Raising a lower bound with dressed operators: 10 electrons in 7 orbitals of methyl hydroperoxide with its C–O2–O3 angle at 100°

Methyl hydroperoxide (CH₄O₂, SMILES COO, with its heavy atoms numbered from the left), with its C–O2–O3 angle set to 100°. Bond lengths in Å: C–O2 1.40; O2–O3 1.43. We keep 10 electrons in 7 localized RHF/cc-pVDZ orbitals, and freeze the other 16. Filled in the mean field: 1 = σ(C–O2), 2 = sp(O2), 3 = sp(O3), 4 = σ(O2–O3), 5 = p(O2). Empty: 6 = σ*(O2–O3), 7 = σ*(C–O2).

Let a_p and b_p remove an up and a down electron from orbital p, and E_pq = a_p†a_q + b_p†b_q. Then H = Σ h_pq E_pq + ½ Σ (pq|rs) (E_pq E_rs − δ_qr E_ps) is defined by these rounded integrals, with h_pq = h_qp and (pq|rs) = (qp|rs) = (rs|pq). Any others are set to zero. That can drop small repulsion integrals, apart from their mean field, which we add to h. With that and the rounding, this H is only a model of the active space. Energies are in millihartree.
h11 = −5870, h22 = −5913, h33 = −4664, h44 = −5802, h55 = −5681, h66 = −5173, h77 = −4146, h12 = −344, h13 = −37, h14 = −318, h16 = −83, h17 = 1022, h23 = 30, h24 = −269, h26 = −117, h27 = −18, h34 = −284, h36 = 363, h46 = −636, h47 = −3, h67 = −34
(11|11) = 852, (11|22) = 579, (11|33) = 312, (11|44) = 515, (11|55) = 663, (11|66) = 530, (11|77) = 694, (22|22) = 903, (22|33) = 289, (22|44) = 542, (22|55) = 737, (22|66) = 582, (22|77) = 506, (33|33) = 903, (33|44) = 549, (33|55) = 314, (33|66) = 564, (33|77) = 281, (44|44) = 746, (44|55) = 565, (44|66) = 700, (44|77) = 434, (55|55) = 790, (55|66) = 584, (55|77) = 548, (66|66) = 710, (66|77) = 449, (77|77) = 654
(12|12) = 25, (14|14) = 28, (15|15) = 63, (16|16) = 29, (17|17) = 175, (24|24) = 38, (25|25) = 111, (26|26) = 61, (27|27) = 37, (34|34) = 39, (36|36) = 55, (45|45) = 28, (46|46) = 223, (56|56) = 28, (57|57) = 25, (67|67) = 18
(11|12) = 36, (11|13) = −18, (11|14) = 17, (11|17) = −110, (11|26) = −24, (11|27) = −54, (11|34) = 19, (11|36) = −45, (11|46) = 156, (11|47) = −18, (22|16) = −26, (22|17) = −170, (22|26) = −20, (22|27) = 46, (22|36) = −46, (22|46) = 193, (22|47) = 29, (22|67) = 43, (33|14) = 23, (33|16) = 22, (33|17) = −23, (33|26) = 47, (33|36) = 18, (33|46) = −188, (44|14) = 44, (44|16) = 35, (44|17) = −114, (44|24) = 46, (44|26) = 64, (44|27) = 16, (44|34) = 47, (44|36) = −60, (55|12) = 36, (55|14) = 18, (55|17) = −176, (55|24) = 22, (55|36) = −48, (55|46) = 184, (66|14) = 29, (66|16) = 23, (66|17) = −132, (66|24) = 28, (66|26) = 45, (66|34) = 27, (66|36) = −44, (77|17) = −23, (77|27) = −44, (77|36) = −35, (77|46) = 121, (77|47) = −15
(12|17) = −26, (12|24) = −16, (12|26) = −22, (12|27) = −22, (14|16) = 26, (14|26) = 16, (14|67) = −18, (15|25) = 48, (15|45) = 15, (15|57) = −32, (16|26) = 19, (16|47) = −16, (16|67) = −21, (17|46) = −73, (24|26) = 45, (24|27) = 20, (24|46) = 19, (25|45) = 23, (25|56) = 18, (25|57) = −21, (26|27) = 24, (34|36) = −43, (34|46) = −19, (45|56) = 26

E₀ is the lowest energy of this finite-basis H for 10 electrons with total spin 0. ⟨H⟩ is linear in the moments γ_pq = ⟨E_pq⟩ and Γ(pq|rs) = ⟨E_pq E_rs⟩ − δ_qr γ_ps, the spin-free one- and two-electron reduced density matrices (RDMs). As H is real, we can take the state to be real, with γ_pq = γ_qp and Γ(pq|rs) = Γ(rs|pq) = Γ(qp|sr). Minimizing ⟨H⟩ over all values of the moments that meet a chosen set of necessary conditions is a semidefinite program, and gives a lower bound (the variational 2-RDM method, or bootstrap).

Our operators are the excitations E_pq, the triplet excitations M_pq = √6 b_p†a_q, the singlet pairs S_pq = b_q a_p + b_p a_q, the triplet pairs T_pq = √6 a_q a_p, the hole pairs S† and T†, and c_p = √2 a_p and c†. The square roots only clear fractions. Averaging a state over all directions of its spin leaves γ and Γ unchanged, so we always do so, for trial states too. Then γ and Γ determine the averages of our operators' products. Normal ordering gives
⟨E_pq†E_rs⟩ = δ_pr γ_qs + Γ(qp|rs)
⟨M_pq†M_rs⟩ = 3δ_pr γ_qs − Γ(qp|rs) − 2Γ(qs|rp)
⟨S_pq†S_rs⟩ = Γ(pr|qs) + Γ(ps|qr)
⟨T_pq†T_rs⟩ = Γ(pr|qs) − Γ(ps|qr)
For holes, add 2δ_pq w_rs + 2δ_rs w_pq − δ_ps w_rq − δ_rq w_ps to each Γ(pq|rs), where w = δ − γ.

The N-representability conditions that we impose are:
- Sum rules, two for the number of electrons and one for the total spin: Σ γ_pp = 10, Σ_r Γ(pq|rr) = 9γ_pq and Σ_r Γ(pr|rq) = −3γ_pq.
- Box bounds: 0 ≤ γ_pp ≤ 2, 0 ≤ Γ(pp|qq) ≤ 4, and any other γ is within ±1 and Γ within ±2.
- ⟨A†A⟩ ≥ 0 for each single operator A above.
- The square O†O has ⟨O†O⟩ ≥ 0 for every real combination O of the operators in a chosen basis, so that their moment matrix ⟨A†B⟩ is positive semidefinite. It has a block for each type of operator, and the constant 1 counts as type E. Complete blocks give the P (S, T), Q (S†, T†) and G (E, M) conditions.

This H is small enough to diagonalize, so we do that first. To make a trial state, we take the main kets of the exact lowest state, and optimize and round their amplitudes. This trial state, which we don't normalize, gives an upper bound. In its kets, pq creates the singlet pair a_p†b_q† + a_q†b_p†, and pp creates a_p†b_p†.
ψ = 500|11 22 33 44 55⟩ − 76|11 22 33 55 66⟩ − 42|22 33 44 55 77⟩ − 15|11 22 44 55 66⟩ − 15|11 33 44 55 66⟩ − 12|11 22 34 55 66⟩ − 11|11 24 33 55 66⟩ − 10|11 22 33 44 66⟩ − 8|11 33 44 55 77⟩ + 8|17 22 33 46 55⟩ − 7|12 33 44 55 77⟩ − 7|14 22 33 55 67⟩ + 7|22 33 55 66 77⟩ − 6|11 22 33 44 77⟩ − 6|11 33 44 55 67⟩ − 5|14 22 33 55 66⟩ − 5|22 33 44 55 66⟩ − 4|11 22 36 44 55⟩ + 4|17 22 33 44 55⟩ + 3|11 23 44 55 66⟩ + 3|12 33 44 55 66⟩ − 3|14 22 33 55 77⟩ − |11 27 33 46 55⟩ + |12 33 55 66 77⟩ + |13 22 44 55 67⟩ − |17 22 44 55 66⟩
Its energy is U ≈ −32131.269, and its correlation energy, counted from its first ket, is 61. The orbitals hold 1.98, 2.00, 2.00, 1.95, 2.00, 0.06 and 0.02 electrons, each rounded separately. By the gap we mean U minus the lower bound, and by a gain or loss a rise or fall of the lower bound. We also solve with complete blocks beforehand, and use that bound and E₀ to judge our progress and decide when to stop.

We start with the operators that come nearest to annihilating ψ, those whose ⟨A†A⟩ in ψ is under 0.7 times its average over all states with this number and spin:
Block E: all but the constant, E11, E22, E33, E44, E55, E61, E62, E63, E64, E65, E71, E72, E73, E74 and E75
Block M: all but M61, M62, M63, M64, M65, M71, M72, M73, M74 and M75
Block S: S16, S17, S26, S27, S36, S37, S46, S47, S56, S57, S66, S67, S77
Block S†: all but S66†, S67† and S77†
Block T: T16, T17, T26, T27, T36, T37, T46, T47, T56, T57, T67
Block T†: all but T67†
Block c: c6, c7
Block c†: all but c6† and c7†
The bound is then −33874.

The solver's cost grows with the size of the moment matrix, so here we add dressed operators: fixed combinations of up to 4 terms, each of which takes only one row. To find candidates, we take the matrix that each block would have if it were complete, as 1 − θ times its value at the minimizer plus θ times its value in ψ. We search it for small submatrices with a negative eigenvalue, and round the lowest eigenvectors of the most promising. There are three ways to use each: imposing only its own square, adding it to the basis as one operator, so that it can mix with the others in its block, and adding each of its terms separately. Each way includes the one before. At each step we try each candidate as one operator, and keep the one that gains most. Afterwards we compare the three ways for the winner and a random sample of the others. Choices are made before rounding, and ties or very near ties are broken arbitrarily. Gains, losses and computed bounds follow from the rounded gaps, so a very small gain or loss shows as zero. Moments, matrix entries, weights and other diagnostics are each rounded from unrounded values, so they can disagree in the last digits, or show as zero when small. Numbers are computed in floating point unless they are called proved. Proved bounds are rounded outwards, and the windows between them come from the printed numbers, as do percentages. By the minimizer we mean the optimal moments, taken near their analytic centre if they aren't unique.

The dual solution is a certificate: it writes ⟨H⟩ as the bound plus nonnegative terms, such as weighted squares. A term's slack is its value in ψ, so the slacks add up to the gap and show where the bound, or ψ, falls short. In a tight certificate, an operator's square can therefore have a large weight only if the operator nearly annihilates ψ. A certificate's split into squares isn't unique, so squares that we quote in different places can come from different splits.

Step 1. The gap is 1743. We try 35 candidates, and show 6.
The off-diagonal moments that lower the minimizer's energy most, relative to ψ, are γ36 = −1 (−0.01 in ψ; coefficient 726 in ⟨H⟩, counting every term with this moment), Γ(46|46) = −2 (−0.29 in ψ; coefficient 223 in ⟨H⟩) and Γ(17|17) = −2 (−0.17 in ψ; coefficient 175 in ⟨H⟩).
The minimizer has Γ(17|46) = 2 (0.09 in ψ; coefficient −146 in ⟨H⟩), Γ(46|46) = −2 (−0.29 in ψ; coefficient 223 in ⟨H⟩), γ44 = 2, γ66 = 0, γ77 = 0, Γ(17|64) = 0, Γ(17|71) = 0 and Γ(46|64) = 0. For O = E17 − E46 − E64,
⟨O†O⟩ = [γ77 + Γ(17|71)] + [γ66 + Γ(46|64)] + [γ44 + Γ(46|64)] − 2Γ(17|64) − 2Γ(17|46) + 2Γ(46|46) = 0.00 + 0.00 + 2.00 + 0.00 − 4.00 − 4.00 = −6.00, against 1.3 in ψ.
θ | O | ⟨O†O⟩ | in ψ | gain from its square | as one operator | as separate terms
0 | E16 + 0.7 E61 + 0.5 E55 | −4.2 | 1.9 | 3 | 143 | 205
0 | E17 − E46 − E64 | −6.0 | 1.3 | 438 | 676 | 676
0 | S11† + S22† + 0.8 S66† + 0.8 S77† | −20 | 4.2 | 205 | 370 | 1283
0 | T17† + T37† + T46† − T67† | −12 | 5.7 | 4 | 10 | 10
0.7 | T26† + T37† + T46† − 0.4 T67† | −6.2 | 0.90 | 5 | 10 | 10
0.7 | T37† + T46† − 0.3 T67† | −3.1 | 0.50 | 4 | 10 | 10
We keep E17 − E46 − E64. Since E46 puts an electron into the nearly full σ(O2–O3), it nearly annihilates ψ, and its square averages to only 0.051 there.

Step 2. The gap is 1067. We try 29 candidates, and show 5.
Slack in each block or other part of the certificate, leaving out any that rounds to zero: box bounds 1018, E 23, M 11, S† 13, T† 2.
The minimizer has Γ(17|17) = −2 (−0.17 in ψ; coefficient 175 in ⟨H⟩), γ11 = 1.99, γ77 = 0.01, Γ(11|11) = 1.98 and Γ(77|77) = 0.00. For O = S11† + 0.6 S77†,
⟨O†O⟩ = [4 − 4γ11 + 2Γ(11|11)] + 0.36[4 − 4γ77 + 2Γ(77|77)] + 2.4Γ(17|17) = 0.00 + 1.43 − 4.80 = −3.37, against 1.1 in ψ.
θ | O | ⟨O†O⟩ | in ψ | gain from its square | as one operator | as separate terms
0 | S66 + S77 + 0.8 S11 + 0.8 S22 | −21 | 4.4 | 205 | 255 | 638
0 | S77 + 0.6 S11 | −3.4 | 1.1 | 246 | 364 | 364
0.7 | S11† + S22† + 0.5 S66† + 0.5 S77† | −14 | 1.5 | 228 | 360 | 870
0 | S11† + 0.6 S77† | −3.4 | 1.1 | 246 | 438 | 438
0.7 | T17 − 0.1 T12 | −0.54 | 0.065 | 2 | 2 | 2
We keep S11† + 0.6 S77†. Since S11† puts an electron into the nearly full σ(C–O2), it nearly annihilates ψ, and its square averages to only 0.028 there.

Step 3. The gap is 629. We try 22 candidates, and show 5.
Slack by part: box bounds 572, E 29, M 9, S 3, S† 15, T† 1.
The minimizer has Γ(16|26) = −2 (−0.01 in ψ; coefficient 38 in ⟨H⟩) and Γ(26|26) = −2 (−0.06 in ψ; coefficient 61 in ⟨H⟩). For A = S66†, B = S12†, C = S22† and D = S33†,
⟨A†A⟩ = 4 − 4γ66 + 2Γ(66|66) = 3.69
⟨A†B⟩ = 2Γ(16|26) = −4, ⟨B†B⟩ = 2 − γ11 − γ22 + Γ(11|22) + Γ(12|21) = 0.00
⟨A†C⟩ = 2Γ(26|26) = −4, ⟨B†C⟩ = −2γ12 + 2Γ(12|22) = 0.00, ⟨C†C⟩ = 4 − 4γ22 + 2Γ(22|22) = 0.01
⟨A†D⟩ = 2Γ(36|36) = −4, ⟨B†D⟩ = 2Γ(13|23) = 0.00, ⟨C†D⟩ = 2Γ(23|23) = 0.00, ⟨D†D⟩ = 4 − 4γ33 + 2Γ(33|33) = 0.00
So O = A + 0.8B + 0.8C + 0.8D has ⟨O†O⟩ = −16, against 3.5 in ψ.
θ | O | ⟨O†O⟩ | in ψ | gain from its square | as one operator | as separate terms
0 | E16 + E26 + 0.8 E61 + 0.8 E62 | −10 | 2.3 | 123 | 149 | 398
0 | M26 − 0.5 M61 − 0.5 M62 | −9.1 | 2.7 | 116 | 151 | 409
0 | S66 + 0.5 S12 + 0.4 S11 + 0.4 S33 | −8.7 | 1.7 | 159 | 183 | 232
0 | S66 + 0.8 S12 | −5.2 | 1.3 | 61 | 73 | 73
0 | S66† + 0.8 S12† + 0.8 S22† + 0.8 S33† | −16 | 3.5 | 198 | 432 | 432
We keep S66† + 0.8 S12† + 0.8 S22† + 0.8 S33†.

Step 4. The gap is 197.4. We try 18 candidates, and show 6.
Terms with most slack, taking at most one from each block: 48(2 + Γ(26|27)) has 95; 32(2 − Γ(16|47)) has 64.
Off the diagonal, the energy is lowered most by Γ(26|27) = −2 (−0.02 in ψ; coefficient 48 in ⟨H⟩), Γ(16|47) = 2 (0.00 in ψ; coefficient −32 in ⟨H⟩), γ46 = 0.030 (0.000 in ψ; coefficient −1272 in ⟨H⟩) and Γ(17|46) = 0.33 (0.09 in ψ; coefficient −146 in ⟨H⟩).
The minimizer has Γ(26|27) = −2 (−0.02 in ψ; coefficient 48 in ⟨H⟩), γ22 = 1.99, γ66 = 0.07, γ77 = 0.06, Γ(22|22) = 1.99, Γ(66|77) = 0.07 and Γ(67|76) = 0.03. For O = S22† + 0.8 S67†,
⟨O†O⟩ = [4 − 4γ22 + 2Γ(22|22)] + 0.64[2 − γ66 − γ77 + Γ(66|77) + Γ(67|76)] + 3.2Γ(26|27) = 0.02 + 1.26 − 6.40 = −5.12, against 1.2 in ψ.
θ | O | ⟨O†O⟩ | in ψ | gain from its square | as one operator | as separate terms
0.7 | E27 + 0.3 E62 | −1.0 | 0.16 | 81.5 | 91.8 | 91.8
0 | S22† + 0.8 S67† | −5.1 | 1.2 | 76.9 | 166.3 | 166.3
0.7 | S22† + 0.5 S67† | −3.5 | 0.44 | 83.9 | 166.3 | 166.3
0 | S22† + 0.9 S67† − 0.6 S14† | −8.1 | 1.4 | 108.0 | 166.3 | 166.3
0 | T14† − 0.3 T67† | −0.47 | 0.58 | 24.4 | 36.6 | 36.6
0.7 | T14† − 0.1 T67† | −0.26 | 0.079 | 34.4 | 36.6 | 36.6
We keep S22† + 0.8 S67†.

If a square averages to −v at the minimizer, forcing it up to zero should raise the bound by about kv²/2, where k is its stiffness. A new operator often gains more than that, since it allows other squares too. One extra solve gives the stiffness of every square: 1/k = gᵀ(∇²Φ)⁻¹g, where g is the gradient of that average with respect to the independent moments, and Φ = −μ Σ log det is the interior-point solver's barrier, summed over the blocks and scalar inequalities, at the central path's point with μ = gap/200. These estimates can be a poor guide, so we leave them out at steps where box bounds account for much of the gap, and out of a step's table if that has an estimate far above the gap.

Step 5. The gap is 31.1. We try 14 candidates, and show 5.
Slack by part: E 16.0, M 4.5, S 0.7, S† 8.9, T† 1.0.
Terms with most slack: the square of E17 − 0.61 E46 − 0.26 E64 + 0.2 E32 + … with weight 229 has 13; the square of S11† + 0.23 S22† + 0.17 S77† + 0.14 S55† + … with weight 254 has 7.
The minimizer has Γ(17|17) = −0.303 (−0.17 in ψ; coefficient 175 in ⟨H⟩), Γ(11|11) = 1.94, Γ(11|12) = 0.00, Γ(11|22) = 3.88, Γ(12|21) = −1.94, Γ(17|27) = 0.06 and Γ(77|77) = 0.021. For O = S77 + 0.2 S11 − 0.1 S12,
⟨O†O⟩ = 2Γ(77|77) + 0.08Γ(11|11) + 0.01[Γ(11|22) + Γ(12|21)] + 0.8Γ(17|17) − 0.4Γ(17|27) − 0.08Γ(11|12) = 0.042 + 0.155 + 0.019 − 0.242 − 0.024 + 0.000 = −0.050, against 0.066 in ψ.
θ | O | ⟨O†O⟩ | in ψ | k | kv²/2 | gain from its square | as one operator | as separate terms
0 | E17 − E46 − 0.3 E64 + 0.3 E71 | −0.18 | 0.085 | 1100 | 18 | 11.4 | 18.7 | 18.7
0.7 | M17 + M46 − 0.14 M64 − 0.1 M71 | −0.094 | 0.013 | 97 | 0.4 | 0.7 | 2.3 | 2.5
0 | S77 + 0.2 S11 − 0.1 S12 | −0.050 | 0.066 | 680 | 0.9 | 1.2 | 3.6 | 3.6
0.7 | T14† + 0.9 T13† + 0.5 T12† + 0.04 T67† | −0.022 | 0.0044 | 5.7 | <0.1 | 0.0 | 0.3 | 0.3
0.7 | T13† + 0.9 T14† + 0.03 T67† | −0.014 | 0.0023 | 11 | <0.1 | 0.0 | 0.3 | 0.3
We keep E17 − E46 − 0.3 E64 + 0.3 E71. To see why E46 and E64 go together, note that E46|11 22 33 55 66⟩ = E64|11 22 33 44 55⟩. These kets have amplitudes −76 and 500 in ψ, so they cancel in E46 + 0.15 E64. Its square averages to 0.0065 in ψ, against 0.051 for E46 alone.

Step 6. The gap is 12.36. We try 11 candidates, and show 5.
The minimizer has Γ(17|17) = −0.23 (−0.17 in ψ; coefficient 175 in ⟨H⟩) and Γ(16|67) = 0.017 (0.000 in ψ; coefficient −42 in ⟨H⟩). For A = M17, B = M66 and C = M71,
⟨A†A⟩ = 3γ77 − 2Γ(11|77) − Γ(17|71) = 0.082
⟨A†B⟩ = −2Γ(16|67) − Γ(17|66) = −0.033, ⟨B†B⟩ = 3γ66 − 3Γ(66|66) = 0.058
⟨A†C⟩ = −3Γ(17|17) = 0.685, ⟨B†C⟩ = −2Γ(16|67) − Γ(17|66) = −0.03, ⟨C†C⟩ = 3γ11 − 2Γ(11|77) − Γ(17|71) = 5.88
So O = A + 0.4B − 0.1C has ⟨O†O⟩ = −0.011, against 0.0057 in ψ.
θ | O | ⟨O†O⟩ | in ψ | k | kv²/2 | gain from its square | as one operator | as separate terms
0 | E77 − 0.8 E66 + 0.7 E11 − 0.7 E44 | −0.029 | 0.015 | 560 | 0.24 | 0.31 | 2.71 | 3.29
0.7 | E77 + 0.86 E11 − 0.86 E44 − 0.84 E66 | −0.031 | 0.013 | 430 | 0.21 | 0.28 | 2.71 | 3.29
0 | M17 + 0.4 M66 − 0.1 M71 | −0.011 | 0.0057 | 1400 | 0.08 | 0.11 | 0.83 | 0.83
0.7 | M17 + 0.4 M66 − 0.09 M71 + 0.02 M72 | −0.012 | 0.0034 | 1400 | 0.10 | 0.14 | 1.05 | 1.10
0.7 | S77 + 0.1 S11 − 0.04 S12 + 0.02 S22 | −0.030 | 0.0025 | 1200 | 0.54 | 0.81 | 1.60 | 1.61
We keep E77 − 0.8 E66 + 0.7 E11 − 0.7 E44. The sum E44 + E66 counts the electrons in σ(O2–O3) and σ*(O2–O3) together, and that number fluctuates much less than its parts: its variance is 0.012 in ψ, against 0.092 for E44 alone.

Step 7. The gap is 9.65. We try 10 candidates, and show 4.
Slack by part: E 2.9, M 2.9, S 0.1, S† 2.8, T† 1.0.
Terms with most slack: the square of E46 − 0.71 E17 − 0.25 E24 − 0.24 E32 + … with weight 247 has 1.5; the square of M67 − 0.94 M22 + 0.53 M27 + 0.31 M21 + … with weight 23 has 1.2; the square of S11† + 0.67 S22† + 0.47 S55† − 0.2 S14† + … with weight 150 has 1.1.
The minimizer has Γ(16|47) = 0.06 (0.00 in ψ; coefficient −32 in ⟨H⟩) and Γ(17|17) = −0.20 (−0.17 in ψ; coefficient 175 in ⟨H⟩). For A = M17, B = M46, C = M64 and D = M71,
⟨A†A⟩ = 3γ77 − 2Γ(11|77) − Γ(17|71) = 0.064
⟨A†B⟩ = −2Γ(14|67) − Γ(17|64) = −0.017, ⟨B†B⟩ = 3γ66 − 2Γ(44|66) − Γ(46|64) = 0.155
⟨A†C⟩ = −2Γ(16|47) − Γ(17|46) = −0.23, ⟨B†C⟩ = −3Γ(46|46) = 0.92, ⟨C†C⟩ = 3γ44 − 2Γ(44|66) − Γ(46|64) = 5.79
⟨A†D⟩ = −3Γ(17|17) = 0.61, ⟨B†D⟩ = −2Γ(16|47) − Γ(17|46) = −0.23, ⟨C†D⟩ = −2Γ(14|67) − Γ(17|64) = −0.02, ⟨D†D⟩ = 3γ11 − 2Γ(11|77) − Γ(17|71) = 5.90
So O = A − 0.9B + 0.2C − 0.1D has ⟨O†O⟩ = −0.075, against 0.022 in ψ.
θ | O | ⟨O†O⟩ | in ψ | k | kv²/2 | gain from its square | as one operator | as separate terms
0 | M17 − 0.9 M46 + 0.2 M64 − 0.1 M71 | −0.075 | 0.022 | 170 | 0.48 | 0.56 | 1.09 | 1.48
0 | M17 − 0.1 M71 + 0.04 M64 | −0.0086 | 0.0072 | 5500 | 0.20 | 0.33 | 1.15 | 1.48
0 | S77 + 0.1 S11 − 0.05 S12 + 0.03 S22 | −0.0080 | 0.0039 | 2100 | 0.07 | 0.15 | 0.28 | 0.28
0 | S77 + 0.1 S11 − 0.05 S12 | −0.0050 | 0.0040 | 2200 | 0.03 | 0.06 | 0.18 | 0.18
We keep M17 − 0.1 M71 + 0.04 M64. Note that M17|22 33 44 55 77⟩ = −M71|11 22 33 44 55⟩. These kets have amplitudes −42 and 500 in ψ, so they cancel in M17 − 0.084 M71. Its square averages to 0.0027 in ψ, against 0.044 for M17 alone.

Step 8. The gap is 8.50. We try 9 candidates, and show 4.
The minimizer has Γ(17|22) = 0.11 (0.03 in ψ; coefficient −340 in ⟨H⟩) and Γ(17|17) = −0.192 (−0.166 in ψ; coefficient 175 in ⟨H⟩). For A = E17, B = E71, C = E64 and D = E22,
⟨A†A⟩ = γ77 + Γ(17|71) = 0.0263
⟨A†B⟩ = Γ(17|17) = −0.192, ⟨B†B⟩ = γ11 + Γ(17|71) = 1.97
⟨A†C⟩ = Γ(17|46) = 0.121, ⟨B†C⟩ = Γ(17|64) = −0.03, ⟨C†C⟩ = γ44 + Γ(46|64) = 1.94
⟨A†D⟩ = Γ(17|22) = 0.114, ⟨B†D⟩ = Γ(17|22) = 0.11, ⟨C†D⟩ = Γ(22|46) = −0.01, ⟨D†D⟩ = γ22 + Γ(22|22) = 3.98
So O = A + 0.1B − 0.06C − 0.03D has ⟨O†O⟩ = −0.0035, against 0.0036 in ψ.
θ | O | ⟨O†O⟩ | in ψ | k | kv²/2 | gain from its square | as one operator | as separate terms
0 | E17 + 0.1 E71 − 0.06 E64 − 0.03 E22 | −0.0035 | 0.0036 | 49000 | 0.30 | 0.21 | 0.58 | 0.58
0 | M46 + 0.6 M36 − 0.14 M64 + 0.02 M62 | −0.0038 | 0.0020 | 3900 | 0.03 | 0.10 | 0.41 | 0.44
0.7 | S77 + 0.09 S11 − 0.04 S12 + 0.02 S22 | −0.0070 | 0.0016 | 2700 | 0.07 | 0.16 | 0.30 | 0.31
0 | T17† − 0.7 T12† − 0.3 T37† + 0.02 T67† | −0.0011 | 0.0042 | 8400 | 0.01 | 0.01 | 0.07 | 0.07
We keep E17 + 0.1 E71 − 0.06 E64 − 0.03 E22. Note that E17|22 33 44 55 77⟩ = E71|11 22 33 44 55⟩. These kets have amplitudes −42 and 500 in ψ, so they cancel in E17 + 0.084 E71. Its square averages to 0.0049 in ψ, against 0.019 for E17 alone.

Step 9. The gap is 7.92. We try 10 candidates, and show 5.
The minimizer has γ77 = 0.027 (0.019 in ψ) and γ27 = −0.004 (0.000 in ψ; coefficient −36 in ⟨H⟩). For A = T17†, B = T12†, C = T37† and D = T67†,
⟨A†A⟩ = 6 − 3γ11 − 3γ77 + Γ(11|77) − Γ(17|71) = 0.00124
⟨A†B⟩ = −3γ27 + Γ(11|27) − Γ(12|71) = 0.00040, ⟨B†B⟩ = 6 − 3γ11 − 3γ22 + Γ(11|22) − Γ(12|21) = 0.00210
⟨A†C⟩ = −3γ13 + Γ(13|77) − Γ(17|73) = 0.00213, ⟨B†C⟩ = Γ(13|27) − Γ(17|23) = −0.00052, ⟨C†C⟩ = 6 − 3γ33 − 3γ77 + Γ(33|77) − Γ(37|73) = 0.0106
⟨A†D⟩ = −3γ16 + Γ(16|77) − Γ(17|76) = −0.0393, ⟨B†D⟩ = Γ(16|27) − Γ(17|26) = 0.051, ⟨C†D⟩ = −3γ36 + Γ(36|77) − Γ(37|76) = 0.075, ⟨D†D⟩ = 6 − 3γ66 − 3γ77 + Γ(66|77) − Γ(67|76) = 5.76
So O = A − 0.6B − 0.34C + 0.02D has ⟨O†O⟩ = −0.00043, against 0.0042 in ψ.
θ | O | ⟨O†O⟩ | in ψ | k | kv²/2 | gain from its square | as one operator | as separate terms
0 | E46 + 0.16 E64 − 0.06 E71 − 0.03 E63 | −0.0012 | 0.0024 | 80000 | 0.06 | 0.09 | 0.62 | 0.62
0.7 | M17 − 0.087 M71 + 0.02 M72 + 0.016 M64 | −0.0021 | 0.00079 | 11000 | 0.02 | 0.05 | 0.30 | 0.77
0 | M46 + 0.7 M36 − 0.13 M64 + 0.02 M71 | −0.0024 | 0.0032 | 3900 | 0.01 | 0.03 | 0.33 | 0.33
0 | S77 + 0.6 S66 + 0.1 S11 + 0.1 S44 | −0.015 | 0.014 | 330 | 0.04 | 0.03 | 0.04 | 0.05
0 | T17† − 0.6 T12† − 0.34 T37† + 0.02 T67† | −0.00043 | 0.0042 | 10000 | <0.01 | 0.00 | 0.02 | 0.02
We keep E46 + 0.16 E64 − 0.06 E71 − 0.03 E63.

Step 10. The gap is 7.30. We try 9 candidates, and show 5.
The minimizer has Γ(17|27) = 0.056 (0.028 in ψ; coefficient 0 in ⟨H⟩) and Γ(17|17) = −0.189 (−0.166 in ψ; coefficient 175 in ⟨H⟩). For A = M17, B = M27, C = M71 and D = M72,
⟨A†A⟩ = 3γ77 − 2Γ(11|77) − Γ(17|71) = 0.0586
⟨A†B⟩ = −2Γ(12|77) − Γ(17|72) = −0.0177, ⟨B†B⟩ = 3γ77 − 2Γ(22|77) − Γ(27|72) = 0.0104
⟨A†C⟩ = −3Γ(17|17) = 0.567, ⟨B†C⟩ = −3Γ(17|27) = −0.169, ⟨C†C⟩ = 3γ11 − 2Γ(11|77) − Γ(17|71) = 5.91
⟨A†D⟩ = −3Γ(17|27) = −0.169, ⟨B†D⟩ = −3Γ(27|27) = 0.169, ⟨C†D⟩ = 3γ12 − 2Γ(12|77) − Γ(17|72) = 0.00, ⟨D†D⟩ = 3γ22 − 2Γ(22|77) − Γ(27|72) = 5.90
So O = A − 0.8B − 0.12C + 0.05D has ⟨O†O⟩ = −0.0055, against 0.0093 in ψ.
θ | O | ⟨O†O⟩ | in ψ | k | kv²/2 | gain from its square | as one operator | as separate terms
0 | E17 + 0.1 E71 − 0.06 E64 − 0.03 E72 | −0.00089 | 0.0020 | 120000 | 0.05 | 0.07 | 0.71 | 0.71
0 | M17 − 0.8 M27 − 0.12 M71 + 0.05 M72 | −0.0055 | 0.0093 | 1900 | 0.03 | 0.04 | 0.31 | 0.83
0.7 | M46 − 0.153 M64 + 0.024 M63 + 0.023 M62 | −0.0052 | 0.0019 | 5500 | 0.07 | 0.21 | 0.62 | 0.68
0 | S77 + 0.1 S11 − 0.06 S12 | −0.0068 | 0.0051 | 2800 | 0.06 | 0.14 | 0.25 | 0.25
0 | T17† − 0.5 T12† − 0.5 T26† + 0.01 T67† | −0.00031 | 0.0043 | 20000 | <0.01 | 0.00 | 0.04 | 0.04
We keep E17 + 0.1 E71 − 0.06 E64 − 0.03 E72.

Step 11. The gap is 6.59. We try 8 candidates, and show 6.
Terms with most slack: the square of E46 + 0.56 E77 + 0.51 E11 − 0.51 E44 + … with weight 154 has 1.0; the square of S22† + 0.8 S55† + 0.74 S11† + 0.67 S12† + … with weight 88 has 0.7.
θ | O | ⟨O†O⟩ | in ψ | k | kv²/2 | gain from its square | as one operator | as separate terms
0 | E57 + 0.6 E51 − 0.2 E15 + 0.03 E75 | −0.00060 | 0.0013 | 7400 | <0.01 | 0.01 | 0.03 | 0.03
0.7 | M46 − 0.153 M64 + 0.024 M63 + 0.023 M62 | −0.0049 | 0.0019 | 6200 | 0.07 | 0.19 | 0.59 | 0.66
0 | M46 + 0.7 M27 − 0.16 M64 + 0.03 M71 | −0.0070 | 0.0066 | 700 | 0.02 | 0.02 | 0.32 | 0.32
0 | S77 + 0.2 S66 + 0.1 S11 | −0.0062 | 0.010 | 1900 | 0.04 | 0.06 | 0.09 | 0.09
0 | S77 + 0.7 S66 + 0.1 S11 + 0.1 S44 | −0.021 | 0.017 | 260 | 0.06 | 0.07 | 0.08 | 0.11
0 | T46† + 0.7 T12† − 0.5 T17† − 0.01 T67† | −0.00053 | 0.0017 | 19000 | <0.01 | 0.01 | 0.07 | 0.07
We keep M46 − 0.153 M64 + 0.024 M63 + 0.023 M62. Note that M46|11 22 33 55 66⟩ = −M64|11 22 33 44 55⟩. These kets have amplitudes −76 and 500 in ψ, so they cancel in M46 − 0.15 M64. Its square averages to 0.0080 in ψ, against 0.14 for M46 alone.

Step 12. The gap is 6.00. We try 12 candidates, and show 5.
Slack by part: E 2.9, M 1.1, S† 1.3, T† 0.7.
Off the diagonal, the energy is lowered most by γ46 = 0.005 (0.000 in ψ; coefficient −1272 in ⟨H⟩), Γ(33|46) = 0.010 (0.001 in ψ; coefficient −376 in ⟨H⟩), Γ(17|17) = −0.183 (−0.166 in ψ; coefficient 175 in ⟨H⟩) and Γ(17|46) = 0.104 (0.090 in ψ; coefficient −146 in ⟨H⟩).
θ | O | ⟨O†O⟩ | in ψ | k | kv²/2 | gain from its square | as one operator | as separate terms
0 | E57 + 0.4 E51 − 0.1 E15 + 0.03 E75 | −0.00075 | 0.00088 | 15000 | <0.01 | 0.02 | 0.04 | 0.04
0.7 | E57 + 0.2 E51 − 0.04 E15 + 0.016 E75 | −0.00038 | 0.000083 | 17000 | <0.01 | 0.00 | 0.04 | 0.04
0 | S77 + 0.1 S11 − 0.04 S12 | −0.0044 | 0.0033 | 4700 | 0.05 | 0.08 | 0.19 | 0.19
0.7 | S77 + 0.09 S11 − 0.03 S12 + 0.02 S22 | −0.0064 | 0.0013 | 4700 | 0.10 | 0.18 | 0.29 | 0.29
0 | S77 + 0.2 S66 + 0.1 S11 + 0.03 S55 | −0.010 | 0.010 | 2100 | 0.11 | 0.13 | 0.22 | 0.22
We keep S77 + 0.09 S11 − 0.03 S12 + 0.02 S22. Note that S77|22 33 44 55 77⟩ = S11|11 22 33 44 55⟩. These kets have amplitudes −42 and 500 in ψ, so they cancel in S77 + 0.084 S11. Its square averages to 0.0035 in ψ, against 0.031 for S77 alone.

Step 13. The gap is 5.71. We try 7 candidates, and show 5.
θ | O | ⟨O†O⟩ | in ψ | k | kv²/2 | gain from its square | as one operator | as separate terms
0 | E57 + 0.5 E51 − 0.1 E15 + 0.03 E75 | −0.00081 | 0.00093 | 17000 | 0.01 | 0.02 | 0.05 | 0.05
0 | E57 + 0.2 E51 + 0.03 E75 | −0.00052 | 0.00072 | 18000 | <0.01 | 0.01 | 0.05 | 0.05
0 | M17 − 0.45 M26 − 0.094 M71 + 0.024 M72 | −0.000054 | 0.0025 | 11000 | <0.01 | 0.00 | 0.15 | 0.22
0 | T46† + 0.5 T12† − 0.01 T67† | −0.00029 | 0.0019 | 37000 | <0.01 | 0.00 | 0.07 | 0.07
0 | T46† + 0.5 T12† − 0.4 T17† − 0.01 T67† | −0.00058 | 0.0017 | 34000 | 0.01 | 0.01 | 0.07 | 0.07
We keep M17 − 0.45 M26 − 0.094 M71 + 0.024 M72.

Step 14. The gap is 5.56. We try 6 candidates, and show 4.
θ | O | ⟨O†O⟩ | in ψ | k | kv²/2 | gain from its square | as one operator | as separate terms
0 | E57 + 0.4 E51 − 0.1 E15 + 0.03 E75 | −0.00082 | 0.00088 | 17000 | 0.01 | 0.02 | 0.04 | 0.04
0 | E57 + 0.03 E75 | −0.00038 | 0.00067 | 17000 | <0.01 | 0.01 | 0.04 | 0.04
0 | E57 + 0.2 E51 + 0.03 E75 | −0.00057 | 0.00072 | 17000 | <0.01 | 0.01 | 0.04 | 0.04
0 | S77 + 0.09 S11 − 0.03 S44 + 0.03 S55 | −0.0011 | 0.0080 | 4900 | <0.01 | 0.01 | 0.14 | 0.21
We keep S77 + 0.09 S11 − 0.03 S44 + 0.03 S55.

Step 15. The gap is 5.42. We try 5 candidates, and show 4.
θ | O | ⟨O†O⟩ | in ψ | k | kv²/2 | gain from its square | as one operator | as separate terms
0 | E57 + 0.5 E51 − 0.2 E15 + 0.02 E75 | −0.00055 | 0.00069 | 17000 | <0.01 | 0.01 | 0.03 | 0.03
0 | E57 + 0.3 E51 + 0.03 E75 | −0.00026 | 0.00077 | 18000 | <0.01 | 0.00 | 0.03 | 0.03
0 | M56 − 0.6 M54 − 0.1 M45 − 0.03 M65 | −0.0024 | 0.0011 | 3400 | 0.01 | 0.02 | 0.05 | 0.05
0 | M56 − 0.4 M54 − 0.03 M65 | −0.0013 | 0.0011 | 4200 | <0.01 | 0.01 | 0.05 | 0.05
We keep M56 − 0.6 M54 − 0.1 M45 − 0.03 M65.

Step 16. The gap is 5.37. We try 5 candidates.
θ | O | ⟨O†O⟩ | in ψ | k | kv²/2 | gain from its square | as one operator | as separate terms
0 | E57 + 0.03 E75 | −0.00017 | 0.00067 | 17000 | <0.01 | 0.00 | 0.03 | 0.03
0 | E57 + 0.5 E51 − 0.1 E15 + 0.03 E75 | −0.00060 | 0.00093 | 17000 | <0.01 | 0.01 | 0.03 | 0.03
0 | E57 + 0.2 E51 + 0.03 E75 | −0.00035 | 0.00072 | 18000 | <0.01 | 0.00 | 0.03 | 0.03
0 | E57 − 0.1 E52 + 0.03 E75 | −0.00023 | 0.00068 | 17000 | <0.01 | 0.00 | 0.03 | 0.03
0 | T46† + 0.3 T12† + 0.1 T16† − 0.007 T67† | −0.00013 | 0.0015 | 77000 | <0.01 | 0.00 | 0.04 | 0.04
We keep T46† + 0.3 T12† + 0.1 T16† − 0.007 T67†.

With 16 dressed operators, the bound is −32136.60 and the gap is 5.33. We stop here to keep the program small. The operators' squares alone would leave a gap of 455, and their separate terms (22 new operators) would leave 4.95.
For comparison, a greedy search with up to 16 plain operators, which also adds many operators at once and prunes them, picks these, with the gap after each: S66† → 910; E71 → 346; S67† → 176.0; S77† → 43.7; E64 → 12.36; E11 and E44 → 9.07; M64 and M71 → 7.62; E72 → 6.92; E63 → 6.30; E62 → 5.62; the constant and E33 → 4.97; E61 → 4.73; M72 → 4.50.

Completing every block, which gives all of P, Q and G, would leave a gap of 3.55. Adding the T1 and T2 conditions as well, ⟨O†O + OO†⟩ ≥ 0 for every cubic O, would leave 0.508.

The sum-of-squares certificate for the conditions that we chose, rounded to rational numbers and verified in exact arithmetic, proves E₀ ≥ −32136.61. These are some of its main squares:
weight | operator | slack
288 | S22† + 0.37 S12† − 0.12 S14† + 0.11 S27† + … | 0.2
260 | S33† + 0.1 S36† + 0.08 S34† − 0.08 S46† + … | 0.1
205 | E46 + 0.65 E36 + 0.23 E17 + 0.19 E34 + … | 0.3
172 | S34† − 0.72 S36† + 0.32 S44† − 0.12 S46† + … | 0.01
155 | E46 − 0.52 E36 − 0.49 E17 + 0.24 E34 + … | 0.5
26 | E11 − E44 + 0.99 E77 − 0.93 E24 + … | 0.3

With the trial state, we have proved −32136.61 ≤ E₀ ≤ −32131.26, a window of 5.35, or 8.8% of ψ's correlation energy. Our earlier diagonalization gave E₀ ≈ −32131.73, so the lower bound is off by 4.88 and the upper by 0.47.